The best order of 8 unequal ions in a linear harmonic trap

8 classical particles move on the x axis: 4 of kind A (charge q = 1, trap energy 0.5x²) and 4 of kind B (charge q = 9, trap energy 4.5x²). A pair at distance r adds qq′/r. Find the order in the ground state, and enclose its energy E₀.

Bounds, including the cost of other orders, are rounded outwards (lower ones down, upper ones up), and the closest rival's energy down and its slack up. Percentages come from the printed bounds.

Clusters first. Write each trap energy as kx²/2. The k total 40, so Lagrange's identity bounds the trap energy below by Σ_pairs kk′r²/80, and each pair can be minimized alone.
pair | number | energy | best r | minimum
AA | 6 | (1/80)r² + 1/r | 3.42 | 0.4386
AB | 16 | (9/80)r² + 9/r | 3.42 | 3.9474
BB | 6 | (81/80)r² + 81/r | 3.42 | 35.5268
So E₀ ≥ 278.95. The sum of a triple's three such pair energies has the minimum (certified as below) AAA 1.468 (×4), ABA 8.597 (×24), ABB 45.199 (×24), BBB 118.914 (×4). Each pair lies in 6 triples, and dividing the total by 6 gives E₀ ≥ 295.43. The 70 clusters of 4, divided by 15, give 310.06. The 56 clusters of 5, divided by 20, give 323.02.

In a fixed order each pair energy is convex in x′ − x, so it lies above its tangent at trial positions, a constant force qq′/r². The particles then decouple. With G the net force on one from the others, minimizing kx²/2 − Gx gives E ≥ E_trial − Σ (kx − G)²/(2k) for that whole order. Take AABBBBAA at −4.9, −4.2, −2.8, −0.9, 0.9, 2.8, 4.2, 4.9. For each later particle, a row gives the distance, the pair energy and the force on that particle.
A₁ | 0.7, 1.4286, 2.041 | 2.1, 4.2857, 2.041 | 4, 2.25, 0.563 | 5.8, 1.5517, 0.268 | 7.7, 1.1688, 0.152 | 9.1, 0.1099, 0.012 | 9.8, 0.102, 0.01
A₂ | 1.4, 6.4286, 4.592 | 3.3, 2.7273, 0.826 | 5.1, 1.7647, 0.346 | 7, 1.2857, 0.184 | 8.4, 0.119, 0.014 | 9.1, 0.1099, 0.012
B₃ | 1.9, 42.6316, 22.438 | 3.7, 21.8919, 5.917 | 5.6, 14.4643, 2.583 | 7, 1.2857, 0.184 | 7.7, 1.1688, 0.152
B₄ | 1.8, 45, 25 | 3.7, 21.8919, 5.917 | 5.1, 1.7647, 0.346 | 5.8, 1.5517, 0.268
B₅ | 1.9, 42.6316, 22.438 | 3.3, 2.7273, 0.826 | 4, 2.25, 0.563
B₆ | 1.4, 6.4286, 4.592 | 2.1, 4.2857, 2.041
A₇ | 0.7, 1.4286, 2.041
particle | G | kx | slack
A₁ | −5.087 | −4.9 | 0.017
A₂ | −3.933 | −4.2 | 0.036
B₃ | −24.641 | −25.2 | 0.017
B₄ | −7.704 | −8.1 | 0.0087
B₅ | 7.704 | 8.1 | 0.0087
B₆ | 24.641 | 25.2 | 0.017
A₇ | 3.933 | 4.2 | 0.036
A₈ | 5.087 | 4.9 | 0.017
The rows' pair energies sum to 10.8967 + 12.4352 + 81.4423 + 70.2083 + 47.6089 + 10.7143 + 1.4286, and the trap adds 119.5000. The minimum for AABBBBAA is therefore in [354.07, 354.24].

trial for AABBBBAA | lower | upper | gap/E₀
equal spacing 1.4 from −4.9, matched to the equilibrium | 249 | 377 | 36%
equilibrium rounded to 0.1 | 354.07 | 354.24 | 0.048%
equilibrium rounded to 0.01 | 354.2100 | 354.2122 | 0.00062%
equilibrium rounded to 0.001 | 354.211845 | 354.211930 | 2.4×10⁻⁵%
Measured from the final upper bound, the cluster bounds leave 21%, 17%, 12% and 8.8%.

The closest rival, AAABBBBA, taken at −5.06, −4.38, −3.78, −2.53, −0.67, 1.11, 3.04, 4.66, has the unbalanced forces 0.03, 0.007, −0.106, 0.254, −0.272, 0.14, −0.054, 0.011, so it can't go below its energy less its slack, 354.858 − 0.016 = 354.842. Certifying all 38 orders (up to reflection) at their equilibria, in interval arithmetic, took 0.09 s. The table has the lowest 14 and the highest two.
rank | order | spacings | E, at least
1 | AABBBBAA | 0.73, 1.39, 1.89, 1.78, 1.89, 1.39, 0.73 | 354.211921
2 | AAABBBBA | 0.68, 0.60, 1.26, 1.85, 1.78, 1.93, 1.62 | 354.857
3 | AABBBABA | 0.73, 1.39, 1.89, 1.77, 1.09, 1.13, 1.61 | 355.79
4 | AABABBBA | 0.72, 1.38, 1.10, 1.07, 1.77, 1.93, 1.62 | 355.92
5 | AABBABBA | 0.73, 1.39, 1.87, 1.03, 1.03, 1.91, 1.62 | 356.26
6 | AAAABBBB | 0.65, 0.55, 0.53, 1.17, 1.82, 1.79, 1.97 | 356.85
7 | AAABBBAB | 0.68, 0.60, 1.26, 1.85, 1.77, 1.11, 1.16 | 357.13
8 | ABABBABA | 1.61, 1.13, 1.09, 1.76, 1.09, 1.13, 1.61 | 357.39
9 | AAABABBB | 0.67, 0.59, 1.25, 1.08, 1.06, 1.78, 1.97 | 357.49
10 | AAABBABB | 0.68, 0.60, 1.25, 1.84, 1.03, 1.04, 1.96 | 357.72
11 | ABABABBA | 1.61, 1.12, 1.08, 1.03, 1.03, 1.91, 1.62 | 357.88
12 | ABAABBBA | 1.60, 1.05, 0.45, 1.00, 1.76, 1.92, 1.62 | 358.12
13 | AABABBAB | 0.72, 1.38, 1.10, 1.07, 1.76, 1.11, 1.16 | 358.20
14 | AABBABAB | 0.73, 1.39, 1.87, 1.03, 1.03, 1.10, 1.15 | 358.57
37 | BABAAABB | 1.14, 1.08, 0.92, 0.39, 0.39, 0.93, 1.93 | 365.29
38 | BBAAAABB | 1.92, 0.91, 0.37, 0.36, 0.37, 0.91, 1.92 | 367.13
The first equilibrium's energy is at most 354.211922. So 354.211921 ≤ E₀ ≤ 354.211922, and the ground state is AABBBBAA. Any inequivalent order costs at least 0.64 more, about 0.18% of E₀.